Free energy of the three-state Potts model with couplings of both signs on the bilayer honeycomb lattice with two types of bond

The infinite bilayer honeycomb lattice has sites A, B, C and D in each cell (x,y). With a bare letter meaning cell 0, the bonds of type 1 are the translates of A–C, A–C(−1,0), A–C(0,−1), B–D, B–D(−1,0) and B–D(0,−1); those of type 2 are the translates of A–B and C–D. Each site has one of the colours a, b, c, and δᵢⱼ is 1 for equal colours and 0 otherwise. The Boltzmann weight has a factor (1/6)^δᵢⱼ for each bond of type 1 and (5/3)^δᵢⱼ for each bond of type 2. Z sums these weights on a box of N sites with free boundaries. Bound p = lim (ln Z)/N, which is −βf per site.

Bounds are rounded outwards (lower ones down, upper ones up). Gaps and percentages come from the printed numbers.

Give the states a, b, c independent probabilities (1/225, 112/225, 112/225) on A and B; (11/12, 1/24, 1/24) on C and D. By Gibbs–Bogoliubov, p is at least any state's entropy plus its mean log weight, here 0.53159 + 0.06833 ln(1/6) + 0.33483 ln(5/3), so p ≥ 0.5801.

Order the sites by y, then x, then letter, and write the weight as a product of one factor W per site, which depends on that site and on a few earlier ones, its shield. Summing over the last site turns its W into a number R(shield), and so on backwards, so each site multiplies Z by between min R and max R. Moving a positive factor from some sites in one W to their translates in another leaves p unchanged, and can make R more even. Each site is numbered 0, and its shield 1, 2, … is the first k of its list, but always includes those before the semicolon, with which it interacts.
A: C(−1,0), C(0,−1); D(−1,0), D(0,−1), C(1,−1), D(1,−1), C(2,−1)
B: A, D(−1,0), D(0,−1); D(1,−1), C(1,−1), D(2,−1), C(−1,0)
C: A; C(1,−1), B, D(1,−1), C(−1,0), C(2,−1), D(−1,0)
D: C, B; D(1,−1), C(1,−1), D(−1,0), D(2,−1), C(−1,0)
Shield states are listed up to permuting the colours.

With nothing moved, only the sites that interact with site 0 matter.
A: W = (1/6)^(δ₀₁ + δ₀₂), so R(aa) = 1/36 + 2 = 73/36, R(ab) = 2×1/6 + 1 = 4/3.
B: W = (1/6)^(δ₀₂ + δ₀₃) · (5/3)^δ₀₁, so R(aaa) = 5/108 + 2 = 221/108, R(aab) = R(aba) = 5/18 + 1/6 + 1 = 13/9, R(abb) = 5/3 + 1/36 + 1 = 97/36, R(abc) = 5/3 + 2×1/6 = 2.
C: W = (1/6)^δ₀₁, and R = 1/6 + 2 = 13/6 always.
D: W = (1/6)^δ₀₂ · (5/3)^δ₀₁, so R(aa) = 5/18 + 2 = 41/18, R(ab) = 5/3 + 1/6 + 1 = 17/6.
Hence 4/3 × 13/9 × 13/6 × 41/18 ≤ e^(4p) ≤ 73/36 × 97/36 × 13/6 × 17/6, and 0.562 ≤ p ≤ 0.879.

At k = 2, move factors from 1,2 of A to 0,2 of C.
A: W = (1/6)^(δ₀₁ + δ₀₂) · (2/3)^δ₁₂, so R(aa) = 1/54 + 2×2/3 = 73/54, R(ab) = 2×1/6 + 1 = 4/3.
B: W = (1/6)^(δ₀₂ + δ₀₃) · (5/3)^δ₀₁, so R(aaa) = 5/108 + 2 = 221/108, R(aab) = R(aba) = 5/18 + 1/6 + 1 = 13/9, R(abb) = 5/3 + 1/36 + 1 = 97/36, R(abc) = 5/3 + 2×1/6 = 2.
C: W = (1/6)^δ₀₁ · (3/2)^δ₀₂, so R(aa) = 1/4 + 2 = 9/4, R(ab) = 1/6 + 3/2 + 1 = 8/3.
D: W = (1/6)^δ₀₂ · (5/3)^δ₀₁, so R(aa) = 5/18 + 2 = 41/18, R(ab) = 5/3 + 1/6 + 1 = 17/6.
Hence 4/3 × 13/9 × 9/4 × 41/18 ≤ e^(4p) ≤ 73/54 × 97/36 × 8/3 × 17/6, and 0.572 ≤ p ≤ 0.829.

At k = 3, move factors from 1,2 of A to 0,2 of C; 2,3 of B to 0,3 of D and 1,2 of D to 0,3 of C.
A: W = (1/6)^(δ₀₁ + δ₀₂) · (2/3)^δ₁₂, so R(aaa) = R(aab) = 1/54 + 2×2/3 = 73/54, R(aba) = R(abb) = R(abc) = 2×1/6 + 1 = 4/3.
B: W = (1/6)^(δ₀₂ + δ₀₃) · (5/3)^δ₀₁ · (3/4)^δ₂₃, so R(aaa) = 5/144 + 2×3/4 = 221/144, R(aab) = R(aba) = 5/18 + 1/6 + 1 = 13/9, R(abb) = 5/4 + 1/48 + 3/4 = 97/48, R(abc) = 5/3 + 2×1/6 = 2.
C: W = (1/6)^δ₀₁ · (3/2)^δ₀₂ · (4/5)^δ₀₃, so R(aaa) = 1/5 + 2 = 11/5, R(aab) = 1/4 + 4/5 + 1 = 41/20, R(aba) = 2/15 + 3/2 + 1 = 79/30, R(abb) = 1/6 + 6/5 + 1 = 71/30, R(abc) = 1/6 + 3/2 + 4/5 = 37/15.
D: W = (1/6)^δ₀₂ · (5/3)^δ₀₁ · (4/3)^δ₀₃ · (5/4)^δ₁₂, so R(aaa) = 25/54 + 2×5/4 = 80/27, R(aab) = 25/72 + 5/3 + 5/4 = 235/72, R(aba) = 20/9 + 1/6 + 1 = 61/18, R(abb) = 5/3 + 2/9 + 1 = 26/9, R(abc) = 5/3 + 1/6 + 4/3 = 19/6.
Hence 4/3 × 13/9 × 41/20 × 26/9 ≤ e^(4p) ≤ 73/54 × 97/48 × 79/30 × 61/18, and 0.608 ≤ p ≤ 0.799.

Next, arbitrary moved factors are optimized for each side separately, the lower one by a local search. The upper bound is then the Markov entropy decomposition, which replaces the entropy per site by that of a site given its shield. Gaps are relative to Δ = p − 0.2879, the gain over uniformly random states, which is 0.440 at the midpoint of the best bounds.
k | shield states | p ≥ | p ≤ | gap/Δ | time
1 | 10 | 0.650 | 0.879 | 52% | 0.2 s
2 | 11 | 0.655 | 0.828 | 39% | 0.2 s
3 | 20 | 0.666 | 0.786 | 27% | 0.2 s
4 | 56 | 0.691 | 0.756 | 15% | 0.3 s
5 | 164 | 0.699 | 0.750 | 12% | 0.5 s
6 | 488 | 0.708 | 0.744 | 8.2% | 2 s
7 | 1,460 | 0.714 | 0.741 | 6.1% | 15 s

The Bethe approximation, 0.7108, lies 0.73% of Δ below the best lower bound. At k = 6, the upper bound is 0.879 with nothing moved, no better with one-site factors, 0.762 with pairs, 0.748 with triples and 0.744 with four-site factors, as with all factors.

The local distribution that attains the k = 7 upper bound has, uncertified, ⟨δᵢⱼ⟩ = 0.056 on type 1 and ⟨δᵢⱼ⟩ = 0.580 on type 2, against 0.046 and 0.670 in the product state. With the weight (5/3)^(δᵢⱼ) changed to w^(δᵢⱼ), w = 10/9 gives p ≤ 0.638 and w = 5/2 gives p ≤ 0.872. As p is convex in ln w, with slope (1/2)⟨δᵢⱼ⟩ on type 2, chords to p ≥ 0.714 prove 0.37 ≤ ⟨δᵢⱼ⟩ ≤ 0.78, averaged over bonds of type 2.